Three bosons in a box with a barrier, in one dimension

Three bosons (ħ = m = 1) move in the continuum between hard walls at x = ±6, in the potential v(x) = χ[0.75, 1.25], where χ is 1 on its interval and 0 elsewhere. They have the Rydberg-dressed repulsion w(r) = 1/[1 + (r/2)⁶]. E is the lowest level, and E′ the second level.

Bounds, including those on one-particle levels, are rounded outwards (lower ones down, upper ones up). Tabulated gaps come from the printed numbers.

The lowest one-particle levels are:
orbital | free wavenumber | energy to first order in v | certified at least
1 | (1/12)π | 0.034 + 0.078 | 0.076
2 | (1/6)π | 0.137 + 0.021 | 0.158
3 | (1/4)π | 0.308 + 0.042 | 0.344
Dropping w gives E ≥ 3 × 0.076 = 0.228.

A preliminary trial state gives E ≤ 0.82. Bazley's inequality w ≥ P[P(w + c)⁻¹P]⁻¹P − c holds for any projection P and shift c > 0. If P keeps the orbital products with energy under the cutoff 0.82 + 3c, all others stay at or above 0.82, and a finite matrix gives the bound. Projected singly, the pairs in the orbitals (1,1,1), even or odd under exchange, would trade means for harmonic means:
pair | number | ⟨w⟩ | 1/⟨1/(w + 0.2)⟩ − 0.2
(1,1) even | 3 | 0.549 | 0.255
First order is about 0.228 + 3 × 0.549 ≈ 1.875. The cutoff 1.42 keeps 23 states and gives 0.797. The best trial state's main configurations in the first eight orbitals have these uncertified weights.
orbitals | energy | in that matrix's lowest state | in the best trial state
(1,1,2) | 2 × 0.076 + 0.158 = 0.310 | 0.3104 | 0.3111
(1,1,1) | 3 × 0.076 = 0.228 | 0.1878 | 0.1879
(1,2,2) | 0.076 + 2 × 0.158 = 0.392 | 0.1005 | 0.0978
(1,1,3) | 2 × 0.076 + 0.344 = 0.496 | 0.0727 | 0.0718
(2,3,3) | 0.158 + 2 × 0.344 = 0.846 | 0.0729 | 0.0702
(2,2,3) | 2 × 0.158 + 0.344 = 0.660 | 0.0502 | 0.0496
(3,3,3) | 3 × 0.344 = 1.032 | 0.0387 | 0.0418
all others | – | 0.1668 | 0.1698

Rayleigh–Ritz gives upper bounds, and gaps are relative to w's effect, 0.588.
c | cutoff | states | lower | upper | gap | time
0.2 | 1.42 | 23 | 0.797 | 0.822 | 4.3% | 30 ms
0.7 | 2.92 | 69 | 0.8099 | 0.8189 | 1.5% | 30 ms
1.5 | 5.32 | 175 | 0.81526 | 0.81606 | 0.14% | 40 ms
3 | 9.82 | 437 | 0.815757 | 0.815858 | 0.017% | 90 ms
7 | 21.82 | 1441 | 0.815820 | 0.815834 | 0.0024% | 1.2 s
At the fixed cutoff 9.82, c = 0.15 gives 0.815414, c = 1.5 gives 0.815697, c = 3 gives 0.815757 and c = 3.3 gives only the omitted states' 9.82 − 3 × 3.3 = −0.08. Altogether 0.815820 ≤ E ≤ 0.815834. Even without w, the enclosures of the orbital energies would leave a gap of 1.3×10⁻⁵.

The same method encloses the other states.
state | bound without w | main orbitals and weight | lower | upper | minus E
second level | 0.310 | (1,2,2), 36% | 1.123369 | 1.123389 | [0.307535, 0.307569]
third level | 0.392 | (1,1,1), 17% | 1.324107 | 1.324127 | [0.508273, 0.508307]

Other repulsions give:
w | E | E′ − E
0.1/[1 + (r/2)⁶] | [0.35447, 0.35449] | [0.10051, 0.10056]
0.25/[1 + (r/2)⁶] | [0.47192, 0.47195] | [0.14166, 0.14172]
0.5/[1 + (r/2)⁶] | [0.62082, 0.62086] | [0.18939, 0.18948]
1.5/[1 + (r/2)⁶] | [0.93251, 0.93271] | [0.39683, 0.39732]